Is the CCSD density matrix that of any state? Thioacetone (C₃H₆S) with C1–H2 at 2.2 Å, (8e, 8o)

The model geometry is C2v, with these bond lengths in Å: C1–C2, C2–C3 1.49; C2–S 1.62; C1–H1, C1–H3, C3–H5, C3–H6 1.09; C1–H2, C3–H4 1.09. Angles: C3–C2–C1 117°, H2–C1–C2 111°, H1–C1–C2 110°. Dihedrals: H1–C1–C2–C3 −59°, C3–C2–C1–H2 180°, S–C2–C1–H2 0°. From there C1–H2 is set to 2.2 Å, the pieces moving rigidly. H is the Coulomb Hamiltonian of 8 electrons in the 8 natural orbitals of a ¹A′ CASSCF/6-31G solution, with 16 inner orbitals (13 a′, 3 a″) kept full. This finite model is defined by its integrals in double precision, and its lower bounds say nothing about the continuum.

Orbitals (Cs labels; main atomic weights):
1 (a′): σ(C2–C3); C3 2p 41%, C2 2p 30%
2 (a′): σ(C2–S); S 3p 50%, C2 2p 36%
3 (a″): π(C2–S); S 3p 60%, C2 2p 39%
4 (a′): σ(C1–H2); H2 1s 50%, C1 2p 42%
5 (a′): σ*(C1–H2); H2 1s 49%, C1 2p 42%
6 (a″): π*(C2–S); C2 2p 57%, S 3p 39%
7 (a′): σ*(C2–S); S 3p 42%, C2 2p 24%, C2 2s 20%
8 (a′): σ*(C2–C3); C3 2p 36%, C2 2p 33%

The determinant Φ with occupations |22220000⟩ lies at −514.3142 hartree. E is H's lowest singlet eigenvalue, in millihartree (mEh) from there, and −E will be called the correlation energy. Which positivity conditions do the CCSD moments break, and does that take the CCSD energy below E?

Energy bounds are rounded outwards (lower ones down, upper ones up), and the Hartree–Fock, MP2, CCSD and CCSD(T) energies towards E. The bounds' gaps, and the percentages that follow, come from the printed numbers.

⟨H⟩ is linear in the one- and two-electron density matrices (the moments), so its minimum under conditions that every state obeys is a lower bound, here certified in interval arithmetic. The minimizing moments are called the optimum. With annihilators a, occupations n = a†a and their total N, ⟨B†B⟩ ≥ 0 for any linear combination B of monomials aa (D), a†a† (Q) or a†a (G). For aaa (T1) or a†aa (T2), the three-electron terms cancel in ⟨B†B + BB†⟩ ≥ 0. The moments are spin-invariant, and obey the sum rules ⟨X(N − 8)⟩ = ⟨XS_z⟩ = 0 for X = 1 or a†a.

Full CI (924 ¹A′ functions) gives a state Ψ with the leading weights |22220000⟩ 0.786, |22202000⟩ 0.148, |22020200⟩ 0.028, |21120110⟩ 0.011, |22002200⟩ 0.0053, |02220002⟩ 0.0044. Ψ proves E ≤ −159.607 and is numerically exact, so a lower bound's gap to that is its own slack. MP2, CCSD (iterated from the CISD amplitudes) and CCSD(T) are floating-point values for the same H, on the restricted Hartree–Fock solution that Φ relaxes to. Its HOMO–LUMO gap is 0.42 hartree. In mEh from Φ, it lies at −1.250, MP2 at −105.985, CCSD at −158.157 and CCSD(T) at −159.055.

The CCSD moments are symmetrized matrix elements between its left (Λ) and right states. They obey the sum rules and give its energy, but since the two states differ, squares need not be positive. Like the optima, they are uncertified. In this selection, n with no arrow counts both spins, and S is an orbital's spin.
rounded mean of | Ψ | CCSD | DQG+T1+T2 | DQG
n₁ | 1.982 | 1.982 | 1.981 | 1.977
n₂ | 1.972 | 1.973 | 1.971 | 1.968
n₃ | 1.913 | 1.918 | 1.913 | 1.901
n₄ | 1.683 | 1.683 | 1.683 | 1.681
n₅ | 0.317 | 0.317 | 0.318 | 0.319
n₆ | 0.088 | 0.082 | 0.088 | 0.100
n₇ | 0.028 | 0.027 | 0.029 | 0.031
n₈ | 0.018 | 0.017 | 0.018 | 0.022
a†₅↑a†₅↓a₄↓a₄↑ | −0.365 | −0.365 | −0.365 | −0.364
a†₆↑a†₆↓a₃↓a₃↑ | −0.181 | −0.176 | −0.181 | −0.187
a†₈↑a†₈↓a₁↓a₁↑ | −0.075 | −0.075 | −0.075 | −0.083
S₂·S₇ | −0.009 | −0.009 | −0.009 | −0.011
S₃·S₆ | −0.009 | −0.009 | −0.009 | −0.007

An eigenvalue is the least value of a condition's mean square over B with coefficients of norm 1. For the CCSD moments:
condition | eigenvalue | its operator B
D | −0.00018 | 0.52 a₆↓a₅↑ − 0.52 a₆↑a₅↓ − 0.48 a₇↓a₆↑ + 0.48 a₇↑a₆↓ + …
Q | −0.00017 | 0.51 a†₃↑a†₄↓ − 0.51 a†₃↓a†₄↑ + 0.48 a†₂↑a†₃↓ − 0.48 a†₂↓a†₃↑ + …
G | −0.00043 | 0.52 a†₄↑a₅↑ + 0.52 a†₄↓a₅↓ − 0.36 a†₃↑a₆↑ − 0.36 a†₃↓a₆↓ + 0.22 a†₅↑a₄↑ + …
T1 | above −10⁻⁵ | –
T2 | −0.0036 | 0.51 n₅↓a₄↑ + 0.50 n₅↑a₄↑ − 0.50 a†₄↓a₅↓a₅↑ − 0.37 n₄↓a₄↑ + 0.13 n₆↑a₄↑ + …

CCSD violates D, for example on orbitals 3 [π(C2–S)], 4 [σ(C1–H2)], 5 [σ*(C1–H2)] and 6 [π*(C2–S)]. Take B₁ = a₄↓a₃↑ and B₂ = a₆↑a₅↓.
rounded mean of | Ψ | CCSD
B₁†B₁ = n₃↑n₄↓ | 0.80487 | 0.80088
B₂†B₂ = n₅↓n₆↑ | 0.00712 | −0.00001
B₁†B₂ = a†₃↑a†₄↓a₆↑a₅↓ | 0.01013 | 0.00798
The last column's −0.00001 for B₂ is already impossible, and the cross term makes it worse. For B = B₁ − 60B₂, ⟨B†B⟩ = 0.80088 − 3600×0.00001 − 120×0.00798 = −0.19272, against 25.22127 in Ψ.

CCSD violates Q, for example on orbitals 3 [π(C2–S)], 4 [σ(C1–H2)], 5 [σ*(C1–H2)] and 6 [π*(C2–S)]. Take B₁ = a†₅↓a†₆↑ and B₂ = a†₃↑a†₄↓.
rounded mean of | Ψ | CCSD
B₁†B₁ = (1−n₅↓)(1−n₆↑) = 1 − n₅↓ − n₆↑ + n₅↓n₆↑ | 0.80446 | 0.80042
B₂†B₂ = (1−n₃↑)(1−n₄↓) = 1 − n₃↑ − n₄↓ + n₃↑n₄↓ | 0.00703 | −0.00003
B₁†B₂ = a₆↑a₅↓a†₃↑a†₄↓ = a†₃↑a†₄↓a₆↑a₅↓ | 0.01013 | 0.00798
The last column's −0.00003 for B₂ is already impossible, and the cross term makes it worse. For B = B₁ − 58B₂, ⟨B†B⟩ = 0.80042 − 3364×0.00003 − 116×0.00798 = −0.22618, against 23.27830 in Ψ.

CCSD violates G, for example on orbitals 3 [π(C2–S)], 4 [σ(C1–H2)], 5 [σ*(C1–H2)] and 6 [π*(C2–S)]. Take B₁ = a†₅↑a₃↓ and B₂ = a†₄↑a₆↓.
rounded mean of | Ψ | CCSD
B₁†B₁ = n₃↓(1−n₅↑) = n₃↓ − n₃↓n₅↑ | 0.80484 | 0.80084
B₂†B₂ = (1−n₄↑)n₆↓ = n₆↓ − n₄↑n₆↓ | 0.00710 | −0.00003
B₁†B₂ = a†₃↓a₅↑a†₄↑a₆↓ = a†₃↓a†₄↑a₆↓a₅↑ | 0.01013 | 0.00798
The last column's −0.00003 for B₂ is already impossible, and the cross term makes it worse. For B = B₁ − 58B₂, ⟨B†B⟩ = 0.80084 − 3364×0.00003 − 116×0.00798 = −0.22576, against 23.51416 in Ψ.

CCSD violates T2, for example on orbitals 3 [π(C2–S)], 4 [σ(C1–H2)] and 5 [σ*(C1–H2)]. Take B₁ = a†₄↓a₅↓a₅↑, B₂ = n₃↑a₄↑ and B₃ = n₅↑a₄↑, with {B₁†, B₂} = 0 (braces are anticommutators).
rounded mean of | Ψ | CCSD
{B₁†, B₁} = (1−n₄↓)n₅↑n₅↓ + n₄↓(1−n₅↑)(1−n₅↓) = n₄↓ − n₄↓n₅↑ − n₄↓n₅↓ + n₅↑n₅↓ | 0.9990 | 0.9992
{B₂†, B₂} = n₃↑n₄↑ + n₃↑(1−n₄↑) | 0.9565 | 0.9592
{B₃†, B₃} = n₄↑n₅↑ + (1−n₄↑)n₅↑ | 0.1587 | 0.1584
{B₁†, B₃} = a†₅↑a₅↑a₄↑a†₅↑a†₅↓a₄↓ = −a†₅↑a†₅↓a₄↓a₄↑ | 0.3647 | 0.3646
{B₂†, B₃} = n₃↑n₄↑n₅↑ + n₃↑(1−n₄↑)n₅↑ = n₃↑n₅↑ | 0.1517 | 0.1584
For B = 4B₁ + 2B₂ − 11B₃, the last column gives ⟨B†B + BB†⟩ = 16×0.9992 + 4×0.9592 + 121×0.1584 − 88×0.3646 − 44×0.1584 = −0.0640, against 0.2443 in Ψ.

The lower bounds L are:
conditions | L | gap over −E | seconds
DQ | −687.268 | 331% | 0.2
DQG | −167.324 | 4.8% | 0.3
DQG+T1 | −161.941 | 1.5% | 0.7
DQG+T1+T2 | −159.951 | 0.22% | 6.5
Each comes with an identity ⟨H⟩ − L = a sum of squares, which holds for any moments that obey the sum rules. Split by condition, the certificates found give, in mEh:
certificate | moments | D | Q | G | T1 | T2 | rounding | ⟨H⟩ − L
DQ | Ψ | 274.226 | 253.433 | – | – | – | 0.002 | 527.661
DQ | CCSD | 275.669 | 253.442 | – | – | – | 0.000 | 529.111
DQG | Ψ | 0.923 | 0.742 | 6.050 | – | – | 0.002 | 7.717
DQG | CCSD | 0.922 | 0.731 | 7.515 | – | – | −0.001 | 9.167
DQG+T1 | Ψ | 0.102 | 0.132 | 1.281 | 0.817 | – | 0.002 | 2.334
DQG+T1 | CCSD | 0.054 | 0.071 | 2.823 | 0.837 | – | −0.001 | 3.784
DQG+T1+T2 | Ψ | 0.002 | 0.001 | 0.175 | 0.006 | 0.158 | 0.002 | 0.344
DQG+T1+T2 | CCSD | 0.009 | 0.000 | 0.804 | 0.009 | 0.972 | 0.000 | 1.794

CCSD is at least 1.450 mEh above E (about 0.91% of −E), although no state has its moments. CCSD(T) is at least 0.552 mEh above E (about 0.35% of −E). MP2 is at least 53.622 mEh above E (about 34% of −E).